The order of the low levels of two electrons on charges 1, 3/2 and 1 (line, R = 1.25 bohr)

Two electrons move in the continuum around fixed point charges: X(1), X(2) and X(3) lie on a line in that order, with spacing R, where R = 1.25. In atomic units Ĥ = h₁ + h₂ + 1/r₁₂, with h = −∇²/2 − 1/r_X(1) − (3/2)/r_X(2) − 1/r_X(3). Energies omit the Coulomb energy among the centres, 2·(3/2)/1.25 + 1/2.5 = 2.8. The point group is D∞h, of whose rotations about the z axis only multiples of 45° are used to sort the states. Levels are numbered 1¹Σg⁺, 2¹Σg⁺, … in each sector. How much of their order can be proved?

Bounds are rounded outwards (lower ones down, upper ones up). Gaps come from the printed numbers.

The states of h below −0.3 are counted by the eigenvalues above 1 of its Birman–Schwinger kernel. Expanding that in 1518 Sturmians, with a bound on the rest, shows that eigenvalue number 31 is at most 0.945, so there are only 30: 6×σg + 4×σu + 4×πu + 2×πg + 2×δg + δu + φu. Gaussian orbitals |i⟩ approximate those, and 3×σg + πg + δg + 2×πu + 2×σu more allow for correlation. Bounds on their residuals prove h ≥ Σ eᵢ|i⟩⟨i| − 0.3(1 − P), where P projects on all 43. These are the main ones used below, with their radius about the centre of charge, their mean inverse distance from each kind of centre (which shows where they sit) and their e:

orbital | √⟨r²⟩ | ⟨1/r_X(1)⟩ | ⟨1/r_X(2)⟩ | e
1σg | 1.02 | 0.83 | 1.59 | −2.6997
1σu | 1.68 | 0.93 | 0.74 | −1.6772
1πu | 2.07 | 0.52 | 0.63 | −1.1643
2σg | 2.42 | 0.58 | 0.77 | −1.1083
3σg | 2.9 | 0.50 | 0.44 | −0.7976
1πg | 3.2 | 0.39 | 0.38 | −0.6895
2σu | 4.0 | 0.36 | 0.34 | −0.6817
1δg | 3.6 | 0.32 | 0.34 | −0.6178
2πu | 4.6 | 0.28 | 0.32 | −0.5706

Without repulsion a configuration has its bare energy, the sum of its e. A state with an electron outside P is only known to lie above −2.6997 − 0.3 = −2.9997, a ceiling on every bound from these orbitals. Bazley's projection restores part of the repulsion: by Cauchy–Schwarz, 1/r₁₂ is at least the operator that is (Q r₁₂ Q)⁻¹ on a set Q of configurations and 0 elsewhere, so that replacement lowers every level. Here Q holds all 1849 products, and the true Ĥ in the same space gives upper bounds (31 s). Each gap is relative to the level's distance below the one-electron ion at −2.699.

level | leading configuration (uncertified) | its bare energy | lower | upper | gap
1¹Σg⁺ | (1σg)² 94% | −2.6997 − 2.6997 = −5.3994 | −4.524 | −4.482 | 2.4%
1³Σu⁺ | 1σg 1σu 98% | −2.6997 − 1.6772 = −4.3769 | −3.845 | −3.838 | 0.61%
1¹Σu⁺ | 1σg 1σu 92% | −2.6997 − 1.6772 = −4.3769 | −3.661 | −3.631 | 3.2%
1³Πu | 1σg 1πu 94% | −2.6997 − 1.1643 = −3.8640 | −3.386 | −3.379 | 1.0%
1³Σg⁺ | 1σg 2σg 92% | −2.6997 − 1.1083 = −3.8080 | −3.374 | −3.368 | 0.90%
1¹Πu | 1σg 1πu 86% | −2.6997 − 1.1643 = −3.8640 | −3.327 | −3.313 | 2.3%
2¹Σg⁺ | 1σg 2σg 72% | −2.6997 − 1.1083 = −3.8080 | −3.291 | −3.268 | 4.0%
2³Σg⁺ | 1σg 3σg 83% | −2.6997 − 0.7976 = −3.4973 | −3.122 | −3.115 | 1.7%
3¹Σg⁺ | 1σg 3σg 78% | −2.6997 − 0.7976 = −3.4973 | −3.122 | −3.114 | 1.9%
2³Σu⁺ | 1σg 2σu 88% | −2.6997 − 0.6817 = −3.3814 | −3.101 | −3.095 | 1.5%
2¹Σu⁺ | 1σg 2σu 76% | −2.6997 − 0.6817 = −3.3814 | −3.082 | −3.069 | 3.5%
1³Πg | 1σg 1πg 84% | −2.6997 − 0.6895 = −3.3892 | −3.064 | −3.058 | 1.7%
1¹Πg | 1σg 1πg 83% | −2.6997 − 0.6895 = −3.3892 | −3.063 | −3.056 | 2.0%
1³Δg | 1σg 1δg 83% | −2.6997 − 0.6178 = −3.3175 | −3.028 | −3.023 | 1.5%
1¹Δg | 1σg 1δg 82% | −2.6997 − 0.6178 = −3.3175 | −3.028 | −3.022 | 1.9%
2³Πu | 1σg 2πu 76% | −2.6997 − 0.5706 = −3.2703 | −3.018 | −3.013 | 1.6%

The same calculation puts every other level at −3.008 or above, so exactly 5·1 + 3·2 + 4·3 + 4·6 = 47 states lie lower, counting each level's spin and spatial degeneracy. The proved order is 1¹Σg⁺ < 1³Σu⁺ < 1¹Σu⁺ < 1³Πu < 1³Σg⁺ < 1¹Πu < 2¹Σg⁺ < {2³Σg⁺, 3¹Σg⁺} < 2³Σu⁺ < 2¹Σu⁺ < {1³Πg, 1¹Πg} < {1³Δg, 1¹Δg} < 2³Πu, with overlapping enclosures in braces. Repulsion puts 1³Σg⁺ below 1¹Πu, although 1σg 2σg starts 0.0560 above 1σg 1πu.

Separate Temple–Lehmann bounds with correlated Gaussians narrow 1¹Σg⁺ to [−4.48667545, −4.48667358], 1³Σu⁺ to [−3.83903857, −3.83903542], 1¹Σu⁺ to [−3.63491392, −3.63490674], 2¹Σg⁺ to [−3.27290, −3.27279] and 3¹Σg⁺ to [−3.11753, −3.11700].

Where one configuration makes up at least half of both a triplet and a singlet of the same symmetry, the best of these enclosures test Hund's rule. The means are those of the pure configuration in each spin:

configuration | levels | ⟨r₁₂⟩ | ⟨1/r₁₂⟩ | singlet − triplet | lower level
1σg 1σu | 1³Σu⁺, 1¹Σu⁺ | 2.06, 1.56 | 0.564, 0.841 | [0.20412150, 0.20413183] | triplet
1σg 1πu | 1³Πu, 1¹Πu | 2.25, 2.01 | 0.523, 0.649 | [0.052, 0.073] | triplet
1σg 2σg | 1³Σg⁺, 2¹Σg⁺ | 2.46, 2.35 | 0.479, 0.660 | [0.09510, 0.10121] | triplet
1σg 3σg | 2³Σg⁺, 3¹Σg⁺ | 2.85, 2.83 | 0.418, 0.449 | [−0.00253, 0.00500] | undecided
1σg 2σu | 2³Σu⁺, 2¹Σu⁺ | 3.84, 3.82 | 0.312, 0.349 | [0.013, 0.032] | triplet
1σg 1πg | 1³Πg, 1¹Πg | 3.15, 3.14 | 0.374, 0.389 | [−0.005, 0.008] | undecided
1σg 1δg | 1³Δg, 1¹Δg | 3.49, 3.49 | 0.334, 0.340 | [−0.005, 0.006] | undecided